Particular solutions in a convex quadrilateral

The vertices are A(0, 0), B(6, 1), C(3, 3) and D(1, 2), anticlockwise. Enclose the lowest eigenvalues of the continuum −∇² with hard walls.

Bounds are rounded outwards (lower ones down, upper ones up), and the relative error ε is rounded up.

In polar coordinates about a corner, with θ = 0 on the next side and continuous across the polygon, write [ν] = J_ν(1.68r) sin νθ. If ν is a multiple of 180°/angle, this vanishes on both adjacent sides. The sum u of the terms below solves −∇²u = 1.68²u exactly, and is fitted to be small on the walls. Every fit starts from an accurate finite-element estimate of the level.

corner | angle | terms | r, θ at (2.8, 1.6) | value there
A | 53.97° | −0.02[3.335] + 0.01[6.670] | 3.225, 20.3° | −0.00572
B | 43.15° | 0.07[4.171] | 3.256, 23.1° | 0.02746
C | 119.74° | 2.01[1.503] − 0.9[3.006] + 1.52[4.510] + 0.14[6.013] − 3.23[7.516] | 1.414, 55.3° | 0.95850
D | 143.13° | 0.75[1.258] + 0.19[2.515] − 1.04[3.773] − 2.18[5.030] − 0.68[6.288] − 1.56[7.546] | 1.844, 104.0° | 0.02170

side | u at its midpoint, corner by corner | proved bound on its size along the side
AB | −0.0624 + 0.0530 = −0.0094 | 0.018
BC | 0.0076 + 4×10⁻⁵ ≈ 0.0076 | 0.016
CD | −0.0056 + 0.0093 = 0.0037 | 0.013
DA | −0.012 + 0.005 = −0.007 | 0.028

On the disc of radius 1.1 about (2.8, 1.6), the angular mean of u is 1.0019 J₀(1.68r), whose square integrates to 1.0019²π×1.1²(J₀² + J₁²), with J₀ = 0.3121 and J₁ = 0.5819 at the rim. So ‖u‖ ≥ 1.28. Then ε = (wall maximum)√area/‖u‖ ≤ 0.028√9/1.28 ≤ 0.066, and Moler–Payne puts a level between 1.68²/(1 ± ε), in [2.64, 3.03]. It is λ₁, since finite elements prove λ₂ ≥ 4.97. Longer sums, with the wavenumber refitted, give:

terms | relative error ε | lower | upper | time
16 | 0.040 | 2.71 | 2.95 | 0.2 s
24 | 0.0031 | 2.821 | 2.839 | 0.2 s
32 | 0.00052 | 2.8285 | 2.8316 | 0.3 s
40 | 1.7×10⁻⁵ | 2.829985 | 2.830083 | 0.3 s
48 | 6.1×10⁻⁶ | 2.830016 | 2.830052 | 0.4 s

With one corner left out and all 32 terms placed at the others, ε is 0.033 without D (ν = 1.258), 0.017 without C (ν = 1.503), 0.00094 without A (ν = 3.335) and 0.00033 without B (ν = 4.171).

Higher levels are enclosed in the same way, and numbered by finite-element bounds on their neighbours.

level | the one before ≤ | the next ≥ | ε, 48 terms | enclosure
2 | 2.84 | 7.43 | 2.1×10⁻⁶ | 5.013521 to 5.013543
3 | 5.02 | 9.19 | 8.7×10⁻⁶ | 7.52864 to 7.52878
4 | 7.53 | 10.3 | 3.5×10⁻⁶ | 9.337401 to 9.337467